Sum-rule bounds on the polarizability of bromomethane

Bromomethane, H₃CBr, has C–Br in that order along the threefold axis z, and one H in the yz plane. It has C–H = 1.10 Å, C–Br = 1.95 Å and ∠HCBr = 108°. Ĥ is the Coulomb Hamiltonian of 6 electrons (38 more are frozen) in 6 orbitals: 10a₁² 6e⁴ of Hartree–Fock (RHF) in aug-cc-pVDZ, and the 3 virtual combinations spanning their coupled response to an electric field along z. Its rounded integrals define a finite-basis problem, not the continuum one. Energies are in Eh, with totals counted from E(RHF) = −2612.005 Eh. The Fock levels are 10a₁ −0.506 (60% on Br), 6e −0.402 (94% on Br), v₁ 0.137 and v₂ 0.298. Percentages are uncertified weights of orbitals on sets of like atoms and, below, of vectors in excitations i → a of the RHF determinant (only the largest are listed).

ψ is the lowest of 95 ¹A′ states (in Cs). An excited state n, at ω above it, has strength s = |⟨n|Z|ψ⟩|², where Z sums the electrons' coordinates. Bound α_zz = 2Σs/ω in atomic units, from the sums m_k = Σsωᵏ, which are expectation values in ψ, and a sharp floor under ω. Bounds are rounded outwards. Widths are taken from the printed bounds; other table entries, intermediate steps and diagnostics use unrounded values.

Z takes ψ into 94 excited ¹A′ states, as 57% 10a₁ → v₁ and 41% 6e → v₂. The lowest (98% 6e → v₁) has ω ≥ Δ = 0.278. Both ψ and Δ come from an untimed diagonalization, and are then verified. The sums are m₀ = 8.65802, m₁ = 4.33508, m₂ = 2.19000 and m₃ = 1.12115. Putting every ω at Δ gives Unsöld's α_zz ≤ 2m₀/Δ = 17.316/0.278 ≈ 62.3. The mean is a₁ = m₁/m₀ = 0.50070, so by convexity α_zz ≥ 17.316/0.50070 ≈ 34.58. With the variance b₁² = m₂/m₀ − a₁² ≈ 0.00224, the worst case is a 2×2 matrix with elements a₁, b₁ and a* that has one level at Δ. That needs a* = 0.278 + 0.00224/(0.50070 − 0.278) ≈ 0.2881, so α_zz ≤ 17.316/(0.50070 − 0.00224/0.2881) ≈ 35.13. From m₃ the true element is a₂ ≈ 0.7664, and 17.316/(0.50070 − 0.00224/0.7664) ≈ 34.786 is a lower bound again. In general the sums through m_2k fix k Lanczos steps, and α_zz = 2m₀/(a₁ − b₁²/(a₂ − b₂²/…)). As the derivatives of 1/ω alternate in sign, this is too low when cut off after a_k (Gauss), and too high when closed by the a* that puts a pole at Δ (Radau):
k | a_k | b_k | a* | α_zz ≥ | ≤ | width/middle
1 | 0.5007 | 0.04736 | 0.2881 | 34.58 | 35.13 | 1.6%
2 | 0.7664 | 0.3715 | 0.5666 | 34.786 | 34.883 | 0.28%
3 | 1.139 | 0.4551 | 0.6394 | 34.825 | 34.845 | 0.057%
4 | 1.360 | 0.3260 | 0.4255 | 34.8326 | 34.8347 | 0.0060%

The 4 steps take 0.6 ms. At k = 2, Gauss puts the rounded strengths 8.407 at 0.493 and 0.251 at 0.775, and Radau 0.145 at 0.278, 8.473 at 0.502 and 0.040 at 1.054. The uncertified spectrum's main lines are 1.85 at 0.434 (85% 10a₁ → v₁) and 6.77 at 0.516 (84% 6e → v₂). Radau's pole at Δ gives 3.0% of its bound, but that level is dark. The upper side has 52% of the unrounded slack. The oscillator strengths sum to 2m₁ = 8.67, against 6 active electrons, and Kirkwood's continuum formula 4m₀²/6 = 49.97 is no lower bound here: it exceeds the upper one.

For comparison, coupled Hartree–Fock with all electrons and all of aug-cc-pVDZ gives α_zz = 44.5 (uncertified). At a frequency ν < 0.278, 2/ω becomes 1/(ω − ν) + 1/(ω + ν). At k = 4, the ν² coefficient of α_zz lies in [143.75, 144.01], and α_zz(ν) in:
ν | k = 1 | k = 2 | k = 4
0.083 | [35.56, 36.28] | [35.79, 35.94] | [35.8527, 35.8571]
0.17 | [39.0, 40.8] | [39.43, 39.89] | [39.569, 39.595]
0.25 | [46.0, 56.8] | [46.7, 50.5] | [47.09, 47.52]

Changing C–Br from 1.95 Å, with new orbitals:
C–Br | Δ | m₀ | a₁ | b₁ | α_zz at k = 1 | at k = 4
1.70 Å | 0.342 | 8.459 | 0.5392 | 0.0269 | [31.37, 31.50] | [31.4384, 31.4389]
2.30 Å | 0.189 | 8.705 | 0.4077 | 0.0943 | [42.7, 47.2] | [44.535, 44.548]
2.60 Å | 0.129 | 8.604 | 0.3239 | 0.108 | [53.1, 65.8] | [57.2719, 57.2806]
3.10 Å | 0.066 | 8.267 | 0.2130 | 0.105 | [77.6, 122.6] | [87.16, 87.30]

So α_zz rises at each step from 1.70 Å to 3.10 Å.